BC₂¹⁶⁺ as an isosceles triangle with an apex of 40°: a lower bound from the local energy of a combination of Slater functions

An electron moves around these fixed nuclei, with positions (x, y, z) in bohr:
  1: charge 5 at (−0.292, 0, 0)
  2: charge 6 at (0.084, 0.137, 0)
  3: charge 6 at (0.084, −0.137, 0)
E is the ground-state energy. In atomic units, without the constant repulsion between the nuclei, H = −∇²/2 + V, where V is the sum over the nuclei of −(charge)/(distance from the nucleus). Write Δ for ∇².
A variational calculation with many Gaussians gives E ≈ −57.045 (computed). The task is to prove a lower bound without a basis set.

Terms that are alike share a coefficient, and are written as sums:
  Σ is over all the nuclei
  Σ_A is over nucleus 1
  Σ_B is over nuclei 2 and 3
  Σ_K is over the pair (2, 3), 0.27 apart
  Σ_L is over the pairs (1, 2) and (1, 3), 0.40 apart
  Σ_T is over the triple (1, 2, 3)
Inside a sum, a, b and d are the electron's distances from the first, second and third nucleus. So |∇a| = 1 and Δa = 2/a, and c = ∇a·∇b is the cosine of the angle between the directions to the two nuclei. Also r² = x² + y² + z².

For a positive function P, which may have cusps but no kink across a surface, the local energy of φ = P is
  W = Hφ/φ = V − ΔP/(2P).
For any state ψ, integration by parts gives ⟨ψ|H − W|ψ⟩ = ∫|∇ψ − ψ∇φ/φ|²/2 ≥ 0, so E ≥ inf W (Barta's inequality). If P is a linear combination of fixed functions, W ≥ a given bound is one linear constraint on the coefficients for each point, so the best bound comes from linear programs, and needs no integrals. Only a few constraints are active. Adding a multiple of f to P changes W at the rate ((V − W)f − Δf/2)/P. The sum of these rates, weighted by the active constraints' Lagrange multipliers, is the rate at which the best bound starts to change, so it gives the coefficient's sign. The exception is an f that outgrows P far away, as a negative coefficient would then make P negative. Limits are for ε → 0⁺. Where W diverges, the constraint is that its leading coefficient is not negative, and the rates are those of that coefficient. The rates use the printed coefficients. Multipliers and optimized values are only computed. The multipliers add up to 1, apart from those where W diverges, and negligible ones are left out. “Proved” means that P > 0 and W ≥ the bound were verified for all configurations by interval arithmetic on boxes, with 1/r as a coordinate far away, and with each pole bounded through its coefficient. Proved bounds are rounded down, and the gaps and their percentages come from the bounds and E as printed.

Far away, W tends to −k²/2 if P falls off as exp(−kr), so the bound can only approach E if k ≤ √(−2E) ≈ 10.7. Start with equal orbitals on all the nuclei, P = Σ(exp(−9.6a)). At a nucleus, W has a pole with coefficient 9.6/P minus the charge. For one nucleus of each kind:
  nucleus 1: P ≈ 1.043, coefficient 4.204
  nucleus 2: P ≈ 1.094, coefficient 2.775
No pole is negative, and E ≥ −82 is proved, which leaves a gap of 25 to the computed E. W is lowest at (−0.04, 0, 0), 0.18 from nuclei 2 and 3, which is constraint (1).

Each new term comes from a scan of simple ones, with exponents and constants sized from the variational calculation. Every candidate in turn is added, with all the coefficients roughly optimized, and is set aside if that fails or makes them very large. One of the rest is picked by how close its bound comes to the computed E, with a penalty for a long formula. The other candidates shown are sampled afterwards, favouring those that gain, but leaving out any that beat it or nearly tie. Pairs of the candidates shown are tried too, though some may be skipped. A pair is kept only if it looks clearly better than those tried that include the term picked and have no tiny coefficient. The search also tries dropping a term that it added earlier. These tries are reported only when they are adopted.

Round 1. About 80 candidates are tried for a term βf, including these:
  f = Σ_K(exp(−4.8a − 4.8b)), Δf = Σ_K((−9.6/a − 9.6/b + 46.08(1 + c)) exp(−4.8a − 4.8b)).
  f = Σ_T((a + b + d) exp(−3.2a − 3.2b − 3.2d)). It outgrows P far away, so β ≥ 0.
  f = exp(−15√(0.1 + r²)), Δf = (225r²/(0.1 + r²) + 15r²/((0.1 + r²)√(0.1 + r²)) − 45/√(0.1 + r²)) exp(−15√(0.1 + r²)).
  f = Σ_T(exp(−3.2a − 3.2b − 3.2d)).
With all the coefficients optimized again:
  f | rate at (1) | best β | bound
  Σ_K(exp(−4.8a − 4.8b)) | 11 | 3.9 | −73.9
  Σ_T((a + b + d) exp(−3.2a − 3.2b − 3.2d)) | 4.1 | 7.5 | −76.2
  exp(−15√(0.1 + r²)) | 1.3 | 47 | −66.5
  Σ_T(exp(−3.2a − 3.2b − 3.2d)) | 14 | 8.3 | −65.4
Keep Σ_T(exp(−3.2a − 3.2b − 3.2d)), so that P = Σ(exp(−9.6a)) + β Σ_T(exp(−3.2a − 3.2b − 3.2d)).
With β = 8, E ≥ −65.5 is proved, which leaves a gap of 8.5.
At the optimum, the active constraint is:
  (1) (0.17, 0.06, 0), 0.12 from nucleus 2: multiplier 1

Round 2. About 80 candidates are tried for a term γf, including these:
  f = Σ_L((b² − a²) exp(−30b)), Δf = Σ_L((60a²/b − 180b − 900a² + 120ac + 900b²) exp(−30b)).
  f = Σ_K(ab exp(−7.5a − 7.5b)), Δf = Σ_K((2a/b + 2b/a − 15a(2 + c) − 15b(2 + c) + 2c + 112.5ab(1 + c)) exp(−7.5a − 7.5b)).
  f = Σ_B(a² exp(−9.6a)), Δf = Σ_B((6 − 57.6a + 92.16a²) exp(−9.6a)). It outgrows P far away, so γ ≥ 0.
  f = Σ_L(exp(−9.6b)/(0.2 + a)), Δf = Σ_L((−19.2/(b(0.2 + a)) + 92.16/(0.2 + a) − 2/(a(0.2 + a)²) + 19.2c/(0.2 + a)² + 2/(0.2 + a)³) exp(−9.6b)).
  f = y² exp(−9.6√(0.03 + r²))/(0.03 + r²), Δf = (2/(0.03 + r²) − 67.2y²/((0.03 + r²)√(0.03 + r²)) − 14y²/(0.03 + r²)² + 92.16r²y²/(0.03 + r²)² + 48r²y²/((0.03 + r²)²√(0.03 + r²)) + 8r²y²/(0.03 + r²)³) exp(−9.6√(0.03 + r²)).
  f = Σ_K(exp(−4.8a − 4.8b)).
  f = Σ_L((b² − a²) exp(−15b)), Δf = Σ_L((30a²/b − 90b − 225a² + 60ac + 225b²) exp(−15b)).
With all the coefficients optimized again:
  f | rate at (1) | best γ | bound
  Σ_L((b² − a²) exp(−30b)) | 1.0 | 0.091 | −65.3
  Σ_K(ab exp(−7.5a − 7.5b)) | 0.039 | 14 | −65.1
  Σ_B(a² exp(−9.6a)) | −0.20 | no gain (meaning under about 1% of what is left to gain)
  Σ_L(exp(−9.6b)/(0.2 + a)) | −4.2 | −0.18 | −64.6
  y² exp(−9.6√(0.03 + r²))/(0.03 + r²) | −0.78 | −1.4 | −64.1
  Σ_K(exp(−4.8a − 4.8b)) | 4.3 | 1.4 | −60.1
  Σ_L((b² − a²) exp(−15b)) | −0.26 | −1.2 | −65.1
Keep Σ_K(exp(−4.8a − 4.8b)), so that P = Σ(exp(−9.6a)) + β Σ_T(exp(−3.2a − 3.2b − 3.2d)) + γ Σ_K(exp(−4.8a − 4.8b)).
With γ = 1.5 and β = 5, E ≥ −60.3 is proved, which leaves a gap of 3.3.
At the optimum, the active constraints are:
  (1) (−0.02, 0.22, 0), 0.13 from nucleus 2: multiplier 0.72
  (2) (0.23, 0.05, 0), 0.17 from nucleus 2: multiplier 0.28

Round 3. So far k = 9.6. Try other values in P = Σ(exp(−ka)) + β Σ_T(exp(−ka/3 − kb/3 − kd/3)) + γ Σ_K(exp(−0.5ka − 0.5kb)), with k/3 rounded up to two digits, optimizing the coefficients for each:
  k = 7.6: −71.0
  k = 8.5: −62.5
  k = 9.2: −59.9
  k = 9.6: −60.1
  k = 10: −61.6
Keep k = 9.2, so that P = Σ(exp(−9.2a)) + β Σ_T(exp(−3.1a − 3.1b − 3.1d)) + γ Σ_K(exp(−4.6a − 4.6b)).
With γ = 1.3 and β = 4, E ≥ −60 is proved, which leaves a gap of 3.0.
At the optimum, the active constraints are:
  (1) (−0.01, 0.17, 0), 0.10 from nucleus 2: multiplier 0.79
  (2) (0.19, 0.02, 0), 0.16 from nucleus 2: multiplier 0.21

Round 4. About 80 candidates are tried for a term δf, including these:
  f = Σ_K(ab exp(−7.5a − 7.5b)).
  f = z² exp(−15√(0.03 + r²)), Δf = (2 + 225r²z²/(0.03 + r²) + 15r²z²/((0.03 + r²)√(0.03 + r²)) − 105z²/√(0.03 + r²)) exp(−15√(0.03 + r²)).
  f = Σ_L((a + b)² exp(−4.6a − 4.6b)), Δf = Σ_L((4(a + b)/a − 9.2(a + b)²/a + 4(a + b)/b − 9.2(a + b)²/b + 4(1 + c) − 36.8(1 + c)(a + b) + 42.32(1 + c)(a + b)²) exp(−4.6a − 4.6b)). It outgrows P far away, so δ ≥ 0.
  f = x² exp(−9.2√(0.03 + r²))/(0.03 + r²), Δf = (2/(0.03 + r²) − 64.4x²/((0.03 + r²)√(0.03 + r²)) − 14x²/(0.03 + r²)² + 84.64r²x²/(0.03 + r²)² + 46r²x²/((0.03 + r²)²√(0.03 + r²)) + 8r²x²/(0.03 + r²)³) exp(−9.2√(0.03 + r²)).
  f = Σ_A(a² exp(−30a)), Δf = Σ_A((6 − 180a + 900a²) exp(−30a)).
  f = Σ_A(exp(−9.2a)), Δf = Σ_A((84.64 − 18.4/a) exp(−9.2a)).
  f = Σ_A(a² exp(−15a)), Δf = Σ_A((6 − 90a + 225a²) exp(−15a)).
With all the coefficients optimized again:
  f | rates at (1), (2) | weighted sum | best δ | bound
  Σ_K(ab exp(−7.5a − 7.5b)) | 0.0038, 0.068 | 0.017 | 6.5 | −59.84
  z² exp(−15√(0.03 + r²)) | −0.024, −0.021 | −0.023 | −8.4 | −59.76
  Σ_L((a + b)² exp(−4.6a − 4.6b)) | −1.2, −0.19 | −0.99 | no gain
  x² exp(−9.2√(0.03 + r²))/(0.03 + r²) | −1.7, 3.9 | −0.52 | −0.38 | −59.76
  Σ_A(a² exp(−30a)) | −0.0012, −0.000036 | −0.00096 | −130 | −59.77
  Σ_A(exp(−9.2a)) | −2.2, −0.52 | −1.8 | −0.70 | −58.67
  Σ_A(a² exp(−15a)) | −0.027, −0.0089 | −0.023 | −18 | −59.50
Keep Σ_A(exp(−9.2a)), so that P = Σ(exp(−9.2a)) + β Σ_T(exp(−3.1a − 3.1b − 3.1d)) + γ Σ_K(exp(−4.6a − 4.6b)) + δ Σ_A(exp(−9.2a)).
With δ = −0.7, γ = 1.53 and β = 3.5, E ≥ −58.68 is proved, which leaves a gap of 1.6.
At the optimum, the active constraints are:
  (1) (−0.02, 0.19, 0), 0.12 from nucleus 2: multiplier 0.55
  (2) (0.16, 0.07, 0.09), 0.14 from nucleus 2: multiplier 0.38
  (3) (−0.25, 0.1, 0), 0.11 from nucleus 1: multiplier 0.07

Round 5. About 80 candidates are tried for a term ηf, including these:
  f = Σ_L(exp(−7.36a − 1.84b)), Δf = Σ_L((−14.72/a − 3.68/b + 3.3856(17 + 8c)) exp(−7.36a − 1.84b)).
  f = Σ_B(exp(−30a)), Δf = Σ_B((900 − 60/a) exp(−30a)).
  f = Σ_L(ab exp(−7.5a − 7.5b)), Δf = Σ_L((2a/b + 2b/a − 15a(2 + c) − 15b(2 + c) + 2c + 112.5ab(1 + c)) exp(−7.5a − 7.5b)).
  f = Σ_B(exp(−15a)), Δf = Σ_B((225 − 30/a) exp(−15a)).
  f = Σ_T(abd exp(−3.1a − 3.1b − 3.1d)).
  f = exp(−9.2√(0.03 + r²)), Δf = (84.64r²/(0.03 + r²) + 9.2r²/((0.03 + r²)√(0.03 + r²)) − 27.6/√(0.03 + r²)) exp(−9.2√(0.03 + r²)).
  f = Σ_K(ab exp(−7.5a − 7.5b)).
With all the coefficients optimized again:
  f | rates at (1), (2), (3) | weighted sum | best η | bound
  Σ_L(exp(−7.36a − 1.84b)) | −2.4, −1.5, 25 | −0.14 | no gain
  Σ_B(exp(−30a)) | −7.5, −4.9, −0.037 | −6.0 | −0.032 | −58.50
  Σ_L(ab exp(−7.5a − 7.5b)) | −0.0020, −0.0042, 0.043 | 0.00031 | no gain
  Σ_B(exp(−15a)) | −2.4, −5.4, −1.6 | −3.5 | −0.12 | −58.29
  Σ_T(abd exp(−3.1a − 3.1b − 3.1d)) | −0.052, −0.029, −0.095 | −0.046 | no gain
  exp(−9.2√(0.03 + r²)) | −0.51, −0.24, −1.9 | −0.50 | −0.32 | −58.61
  Σ_K(ab exp(−7.5a − 7.5b)) | 0.018, 0.050, −0.029 | 0.027 | 9.9 | −58.50
Keep Σ_B(exp(−15a)), so that P = Σ(exp(−9.2a)) + β Σ_T(exp(−3.1a − 3.1b − 3.1d)) + γ Σ_K(exp(−4.6a − 4.6b)) + δ Σ_A(exp(−9.2a)) + η Σ_B(exp(−15a)).
With η = −0.11, δ = −0.68, γ = 1.36 and β = 3.12, E ≥ −58.31 is proved, which leaves a gap of 1.3.

So far, P = Σ(exp(−9.2a)) + 3.12 Σ_T(exp(−3.1a − 3.1b − 3.1d)) + 1.36 Σ_K(exp(−4.6a − 4.6b)) − 0.68 Σ_A(exp(−9.2a)) − 0.11 Σ_B(exp(−15a))
gives E ≥ −58.31. The gap is 2.2% of the binding energy, −E.

The search went further. Those steps are left out, as each gained little or was not proved, but they did lead to a better bound. The best one proved is E ≥ −58.19, which leaves a gap of 1.1, and comes from
  P = Σ(exp(−9.2a)) + 3.43 Σ_T(exp(−3.1a − 3.1b − 3.1d)) + 1.46 Σ_K(exp(−4.6a − 4.6b)) − 0.72 Σ_A(exp(−9.2a)) − 0.12 Σ_B(exp(−15a)) − 0.3 exp(−9.2√(0.03 + r²)).